LiB⁷⁺ at a bond length of 0.2: a short moment bootstrap, with its complete proof

An electron moves around two fixed nuclei on the z axis: A, of charge 5, at z = −0.1, and B, of charge 3, at z = 0.1. The boron nucleus is A, not B. The electron's distances are a from A and b from B. E is the ground-state energy. In atomic units, without the constant Coulomb energy between A and B,
  H = −∇²/2 + V, with V = −5/a − 3/b.
A large variational calculation gives a computed E, which guides the searches but is not used in the proofs. The task is to bound E from both sides without a basis set, by a proof that can be checked by hand.

Use the prolate spheroidal coordinates λ = 5(a + b) and μ = 5(a − b), and let p = λ² − μ², so that λ ≥ 1, −1 ≤ μ ≤ 1 and V = 20μ/p − 80λ/p. The lowest state is unique and has no nodes, so it is a function of λ and μ. With Δ = ∇²,
  |∇λ|² = 100(λ² − 1)/p, |∇μ|² = 100(1 − μ²)/p, ∇λ·∇μ = 0, Δλ = 200λ/p, Δμ = −200μ/p.

Let ψ be the lowest state, ⟨X⟩ the mean of X with weight |ψ|², and g = ∇ ln ψ. For any function f, ⟨f(H − E)⟩ = 0, which after integrating by parts reads
  ⟨f|g|²/2 + f(V − E) − Δf/4⟩ = 0.
For any vector field Y, integrating by parts gives
  ⟨Y·g + div Y/2⟩ = 0,
where div(h∇v) = ∇h·∇v + hΔv. Here Y and ∇f must stay bounded near the charges, have no jumps, and grow at most like a power, so that no boundary term is left. The bootstrap keeps a few of these identities, forgets that they come from a wave function, and allows any probability distribution of the configuration and of g that satisfies them. The bound is the lowest energy of any allowed distribution. An identity that this distribution already satisfies can't improve it alone. One that it violates may not either, if other distributions tie with it. To prove a bound, add the identities with multipliers, so that f and Y become sums. Completing the square in g gives
  ⟨f(V − E) − Δf/4 + div Y/2 − |Y|²/(2f)⟩ ≤ 0, provided that f ≥ 0.
So if the function in these brackets is nowhere negative with E₀ in place of E, then (E − E₀)⟨f⟩ ≥ 0, and E ≥ E₀. “Proved” means that this was verified rigorously for all configurations by Bernstein subdivision. Proved bounds are rounded outwards, the window comes from the printed bounds, and its percentage is rounded up. Limits are for ε → 0⁺, and a vanishing probability can still add to a mean that is large there. The distributions are rounded, so they meet even the kept identities only to within about 3% of their terms.

Each round scans a list of 18 simple identities for single additions, taking each f with its matching Y. It also looks for groups, by adding all the identities up to some degree and, if they gain, dropping the least useful in turn. It sets aside additions that gain too little, are numerically doubtful, or would bring more than 6 new identities or 9 in all. Of the rest it keeps the one with the largest estimate of ln(old gap/new gap)/(n + 1), even if another has a better bound. Here n is the number of identities added, and the gap is to the computed E. Any other additions shown are picked afterwards, and only if their bounds are worse and don't nearly tie. The tests on the distributions also come afterwards, and play no part in the choice.

Start with (1) and (2):
  (1) f = 1: ⟨|g|²⟩/2 + 20⟨μ/p⟩ − 80⟨λ/p⟩ − E = 0.
  (2) Y = ∇λ: ⟨∇λ·g⟩ + 100⟨λ/p⟩ = 0.
With f = 1 and Y = ∇λ, E ≥ −50 is proved.
The allowed distribution with the lowest energy is about this one (computed), which no wave function has:
  probability 1 at λ = 1/ε + 1, μ = 0 (far away, in the midplane), with g = −∇λ
  probability 2ε at λ = 1, μ = ε − 1 (at A), with g = −∇λ

Round 1. Some of the candidate identities, tested on this distribution with E = −50:
  (3) Y = ∇μ: ⟨∇μ·g⟩ − 100⟨μ/p⟩ = 0.
    Here the left side is 0 + 100 ≈ 100.
  (4) Y = μ∇μ: ⟨μ∇μ·g⟩ + 50⟨1/p⟩ − 150⟨μ²/p⟩ = 0.
    Here the left side is 0 + 50 − 150 ≈ −100.
  (5) f = μ: ⟨μ|g|²⟩/2 + 50⟨μ/p⟩ − 80⟨λμ/p⟩ + 20⟨μ²/p⟩ − E⟨μ⟩ = 0.
    Here the left side is 0 − 50.0 + 80.0 + 20.0 + 0 ≈ 50.0.
  (6) Y = μ∇λ: ⟨μ∇λ·g⟩ + 100⟨λμ/p⟩ = 0.
    Here the left side is 0 − 100 ≈ −100.
  (7) f = λ: ⟨λ|g|²⟩/2 − 50⟨λ/p⟩ − 80⟨λ²/p⟩ + 20⟨λμ/p⟩ − E⟨λ⟩ = 0.
    Here the left side tends to +∞.
  (8) Y = λ∇λ: ⟨λ∇λ·g⟩ + 150⟨λ²/p⟩ − 50⟨1/p⟩ = 0.
    Here the left side tends to −∞.
Adding identities to those kept so far would give (computed):
  (3) and (4): E ≥ −26.1
  (5) and (6): E ≥ −37.9
  (4): E ≥ −29.1
  (6): no gain (meaning under about 1% of what is left to gain)
  (3): E ≥ −32.0
  (7) and (8): E ≥ −43.7
Keep (3) and (4). The optimum is near f = 1 and Y = 0.68∇λ + (0.212 − 0.162μ)∇μ.
The search goes on, and adds identities in two more rounds. A short proof is then sought for each round in turn, from the last back, and this is the latest round that gives one. The best bound proved along the way, by Bernstein subdivision, is E ≥ −25.449, with f = 1 − 0.025λ + 0.0045λ² and Y = (0.6217 + 0.012λ)∇λ + (0.2094 − 0.152μ − 0.018μ²)∇μ.

For a short proof, settle for E₀ = −26.2. Try larger and larger scales for the multipliers, rounding them to whole numbers one at a time and optimizing the rest again. The shortest proof found has f = 80 and Y = 54∇λ + (17 − 13μ)∇μ. Then
  Δf = 0
  div Y = −100(13 − 108λ + 34μ − 39μ²)/p
  |Y|² = 291600(λ² − 1)/p + 100(1 − μ²)(17 − 13μ)²/p
  U = f(V − E₀) − Δf/4 + div Y/2 = 2(1048p − 25(13 + 20λ + 2μ − 39μ²))/p
No term of f is negative, so it remains to show that 2fU ≥ |Y|². Multiply by D = λ² − μ², which is positive:
  2DU = −1300 − 2000λ − 200μ + 4192λ² − 292μ²
  D|Y|² = −262700 − 44200μ + 291600λ² − 12000μ² + 44200μ³ − 16900μ⁴
  N = D(2fU − |Y|²) = 158700 − 160000λ + 28200μ + 43760λ² − 11360μ² − 44200μ³ + 16900μ⁴
N/(Df²) is lowest near λ = 1.9, μ = −0.48, so try simple squares, including some that are small there, along with factors that can't be negative in any configuration, and choose among them by linear programming:
  N = 1785(7 − 4λ)² + 15010(2 − λ)² + 20330(1 + 2μ)²(1 − μ)/3 + 4225(1 + 2μ)²(1 − μ)² + 580(1 − μ)³/3 + 190λ² + 735μ²
In the final forms, every term is a product of squares and of factors that are nonnegative in the allowed ranges, so N ≥ 0 everywhere, and E ≥ −26.2.

For an upper bound, try ψ = P exp(−S), with S = αλ and P a polynomial. With the parameters optimized (computed), a constant polynomial gives −24.810.
For one more term in it, 10 candidates are tried. The best, and a few of those that do clearly worse, would give:
  μ⁴: −24.854
  μ: −25.240
  λ³: −24.813
  λ²μ²: −24.822
Keep μ.
The other nine are tried for the next term, and are listed in the same way:
  μ²: −25.320
  λ²μ²: −25.258
  μ⁴: −25.302
Keep μ².

Take S = 15λ/22 and P = 9 − 2μ + μ². By the variational principle E ≤ ⟨WP² + |∇P|²/2⟩/⟨P²⟩, where ⟨X⟩ is now the mean of X with weight exp(−2S). Here
  W = V + ΔS/2 − |∇S|²/2 = 5(1125 − 572λ + 968μ − 1125λ²)/(242p)
  P² = 81 − 36μ + 22μ² − 4μ³ + μ⁴
  |∇P|²/2 = 200(1 − 2μ + 2μ³ − μ⁴)/p
The volume element is proportional to λ² − μ², with μ from −1 to 1 and λ from 1 to ∞. Every integrand is then a polynomial times exp(−kλ), and the integrals Aₙ of λⁿ exp(−kλ) obey Aₙ = A₀ + nAₙ₋₁/k.
With the exact means, ⟨P²⟩ ≈ 87.9002 and ⟨WP² + |∇P|²/2⟩ ≈ −2225.41, which proves E ≤ −25.317.

Together, −26.2 ≤ E ≤ −25.317, a window of 0.883. The continuum starts at 0, so the state is bound, and the window is at most 3.5% of its binding energy.